The first electron miniband of a GaAs/AlGaAs superlattice with eight layers in 36.5 nm

At zero in-plane momentum, an electron's envelope u(z) has H = −(d/dz) p (d/dz) + V, with p = (38.1/m) meV nm² for a relative mass m. These model layers repeat without end:

layer | material | d (nm) | V (meV) | m
1 | Al0.2Ga0.8As | 3.5 | 165 | 0.084
2 | GaAs | 6 | 0 | 0.067
3 | Al0.2Ga0.8As | 3.5 | 165 | 0.084
4 | GaAs | 6 | 0 | 0.067
5 | Al0.4Ga0.6As | 3.5 | 330 | 0.1
6 | GaAs | 6 | 0 | 0.067
7 | Al0.3Ga0.7As | 3 | 250 | 0.092
8 | GaAs | 5 | 0 | 0.067

Enclose miniband 1 for all Bloch vectors, in meV.

All bounds are rounded outwards (lower ones down, upper ones up). Widths, gaps and percentages come from the printed bounds.

A free (Neumann) cut lets u jump, so it can only lower the levels. A hard (Dirichlet) one forces u = 0, and can only raise them. Neither leaves any dependence on the Bloch vector. Cutting all eight interfaces leaves boxes with levels V + p(jπ/d)², from j = 0 if free and j = 1 if hard. Here p ≈ 453.6, 568.66, 453.6, 568.66, 381, 568.66, 414, 568.66 and pπ²/d² ≈ 365, 156, 365, 156, 307, 156, 454, 224. Rounded outwards, the free levels start 0, 0 and the hard ones 156, 156.

Cutting through the middles of layers 1, 3, 5 and 7 leaves four wells.

between layers | lowest free levels ≥ | lowest hard levels ≤
1 and 3 | 43.01, 160.76 | 65.73, 264.10
3 and 5 | 51.17 | 67.91
5 and 7 | 56.91 | 70.69
7 and 1 | 57.12 | 86.50

Sorted, these put miniband 1 in [43.01, 65.73] and miniband 2 above 51.17, which doesn't separate them.

Each level is certified by a count. A layer's solution with end values u and w gives ⟨H − E⟩ = a(u² + w²) − 2buw, where q = √(|E − V|/p), a = pq cot qd and b = pq/sin qd (hyperbolic if E < V). Adding these forms gives an exact Schur complement, a cyclic matrix in which neighbouring interfaces couple by −b (the last by +b if u is antiperiodic). So the levels below E number Σ ⌊qd/π⌋, over layers with E > V, plus that matrix's negative pivots (Wittrick–Williams).

By Floquet theory the bottom of miniband 1 is the first periodic level. At E = 48.04, with p and q unrounded in the later columns:

layer | E − V | q | qd | a | b
1 | −116.96 | 0.5078 | 1.777 | 243.884 | 80.185
2 | 48.04 | 0.2907 | 1.744 | −28.904 | 167.791
3 | −116.96 | 0.5078 | 1.777 | 243.884 | 80.185
4 | 48.04 | 0.2907 | 1.744 | −28.904 | 167.791
5 | −281.96 | 0.8603 | 3.011 | 329.354 | 32.360
6 | 48.04 | 0.2907 | 1.744 | −28.904 | 167.791
7 | −201.96 | 0.6983 | 2.095 | 298.097 | 72.279
8 | 48.04 | 0.2907 | 1.453 | 19.515 | 166.430

From the interface before layer 1, the diagonal is 263.399, 214.980, 214.980, 214.980, 300.450, 300.450, 269.193, 317.612 and the corner entry −166.430. These rounded entries have pivots 263, 191, 67.2, 119, 64.6, 284, 170, 1.8, of the same signs as the exact ones, so the count is 0 + 0 = 0 and the bottom is above 48.04.

The top of miniband 1 is the first antiperiodic level. At E = 48.22:

layer | E − V | q | qd | a | b
1 | −116.78 | 0.5074 | 1.776 | 243.734 | 80.239
2 | 48.22 | 0.2912 | 1.747 | −29.516 | 168.202
3 | −116.78 | 0.5074 | 1.776 | 243.734 | 80.239
4 | 48.22 | 0.2912 | 1.747 | −29.516 | 168.202
5 | −281.78 | 0.8600 | 3.010 | 329.252 | 32.381
6 | 48.22 | 0.2912 | 1.747 | −29.516 | 168.202
7 | −201.78 | 0.6980 | 2.094 | 297.981 | 72.316
8 | 48.22 | 0.2912 | 1.456 | 19.095 | 166.689

From the interface before layer 1, the diagonal is 262.829, 214.218, 214.218, 214.218, 299.736, 299.736, 268.465, 317.076 and the corner entry 166.689. These rounded entries have pivots 263, 190, 65.1, 115, 54.4, 280, 168, −0.91, of the same signs as the exact ones, so the count is 0 + 1 = 1 and the top is below 48.22.

Bisecting on the same count gives the levels for each choice of cut:

cut at | bottom ≥ | top ≤ | excess over the last row's width | time
every interface | 0 | 156 | 9.2×10⁴% | –
every barrier | 43.01 | 65.73 | 1.3×10⁴% | 0.3 s
middle of layer 1 only | 45.52 | 52.37 | 3929% | 0.1 s on average
middle of layer 2 only | 47.3 | 57.7 | 6018% | –
middle of layer 3 only | 46.18 | 54.80 | 4971% | –
middle of layer 4 only | 44.96 | 50.51 | 3165% | –
middle of layer 5 only | 47.874 | 48.401 | 210% | –
middle of layer 6 only | 48.018 | 48.225 | 22% | –
middle of layer 7 only | 47.910 | 48.400 | 188% | –
middle of layer 8 only | 46.73 | 49.32 | 1424% | –
no cut | 48.047 | 48.217 | – | 0.1 s

The free cut in layer 1 loses about 2.5 at the bottom. Adding γu² just after it and subtracting γu² just before it changes nothing in the uncut crystal, but makes the bound 47.066 at γ = 55, 48.045 at γ = 110 and 12.963 at γ = 220 meV nm. These γ are chosen from the uncut crystal's edge state, as about half, once and twice its p(du/dz)/u ≈ 111 there.

With no cut, the bottom is also at most 48.048 and the top at least 48.216, so the width lies in [0.168, 0.170]. Miniband 2 starts in [58.548, 58.549], so the gap above lies in [10.331, 10.333].